Anharmonic zero-point energy of HPS

In dimensionless normal coordinates q ∈ ℝ³, without rotational and Coriolis terms, model HPS by H = Σωᵢ(pᵢ² + qᵢ²)/2 + V₃ + V₄ + 0.8Σqᵢ⁶, with pᵢ = −i∂ᵢ. In cm⁻¹, ω₁ = 2216 (P–H stretch), ω₂ = 906 (bend) and ω₃ = 694 (P–S stretch), and

V₃ = −245q₁³ − 45q₁²q₂ + 32q₁²q₃ + 151q₁q₂² − 46q₁q₂q₃ − 18q₂³ − 21q₂²q₃ − 32q₃³,
V₄ = 33q₁⁴ − 85q₁²q₂² − 1.2q₁²q₃² + 5.8q₂⁴ + 1.9(q₂²q₃² + q₃⁴).

These are the leading terms, rounded, of a fit to B3LYP/def2-TZVPP gradients, and the sextic wall is added by hand. Bound the lowest eigenvalue E. All claims are about this model, not about experiment.

Bounds, including any figure marked "at least", are rounded outwards (lower ones down, upper ones up), and the threshold for t is rounded up. Widths and percentages come from the printed numbers.

The wall is needed. Without it, the potential along q = t(1, 1, 0) is 1561t² − 157t³ − 46.2t⁴, negative beyond t = 4.36, so a wave packet moved out there has arbitrarily low energy.

The harmonic ground state has energy 1908, plus ¾(33 + 5.8 + 1.9) + ¼(−85 − 1.2 + 1.9) = 9.45 from V₄ and 4.5 from the wall. So E ≤ 1921.95. At second order, V₃'s mean slopes lower this by 292²/4432 + 49.5²/1812 + 42.5²/1388 = 21.89, and its three-quantum states by 8.90 (6.77 from q₁³). The result, 1891.16, is no bound.

For polynomials Wᵢ(q), ‖(∂ᵢ + Wᵢ)ψ‖² ≥ 0 says that pᵢ² ≥ ∂ᵢWᵢ − Wᵢ². So E ≥ L if the potential plus Σωᵢ(∂ᵢWᵢ − Wᵢ²)/2 − L is a sum of squares. A semidefinite program finds W and a Gram matrix of size 20, which are then made exact and checked. The slack is the distance from L to the best upper bound, 1892.60, relative to the 29.4 by which the harmonic state lies above that.

terms in Wᵢ | coefficients | L | slack | time
linear | 12 | 1354.0 | 1830% | 90 ms
linear, and qᵢ², qᵢ³ | 18 | 1765.9 | 431% | 80 ms
any quadratic (without qᵢ³) | 30 | 1655.8 | 805% | 100 ms
cubic in qᵢ and one other mode | 48 | 1876.6 | 54% | 200 ms
any cubic | 60 | 1888.5 | 14% | 200 ms

Ritz's method gives E ≤ 1900.67 with up to 2 quanta (10 states), 1892.70 with up to 4 quanta (35 states), 1892.61 with up to 6 quanta (84 states) and 1892.60 with up to 14 quanta (680 states).

The last certificate's largest terms are

W₁ ≈ 0.994q₁ − 0.108q₁² − 0.092 + 0.032q₂² − 0.018q₁q₂²
W₂ ≈ 0.994q₂ + 0.086q₁q₂ − 0.047q₁²q₂ − 0.039 − 0.019q₂²
W₃ ≈ 1.004q₃ − 0.045q₃² − 0.038 − 0.014q₁q₂ + 0.011q₁²

To first order, −245q₁³ calls for 3·(−245)/6648 = −0.11 as the coefficient of q₁² in W₁; the optimum has −0.11. The dual program is a relaxation: it minimizes the energy over moments of q that obey just these inequalities. The next table gives the fall in L when one Wᵢ alone is kept linear, and uncertified moments for linear W / cubic W / the best Ritz state.

mode | loss | ⟨q⟩ | ⟨q²⟩ | ⟨q⁴⟩
1 (2216) | 240 | 0.030 / 0.133 / 0.130 | 0.724 / 0.541 / 0.534 | 12.33 / 0.80 / 0.89
2 (906) | 11 | 0.146 / 0.059 / 0.058 | 0.915 / 0.512 / 0.509 | 17.08 / 0.80 / 0.77
3 (694) | 20 | 0.035 / 0.058 / 0.057 | 0.540 / 0.502 / 0.499 | 2.11 / 0.75 / 0.75

Of the first row's slack, the second row (one-mode terms) removes 76%, and the fourth (those and pairs of modes) 97%. For this model of HPS, 1888.5 ≤ E ≤ 1892.60, a width of 0.22% of E. The harmonic value 1908 is too high by at least 15, and the second-order one is not excluded. With the wall raised from 0.8, the same methods give [1895.0, 1902.3] (width 7.3) at 2.4 and [1914, 1932] (width 18) at 8.

Gaps and ratios use the printed bounds unless stated. Intermediate decimals and uncertified values are each rounded from full precision, but the second-order result uses the printed terms. The final lower bound is the row 'any cubic', and needs its whole certificate, not just the terms printed.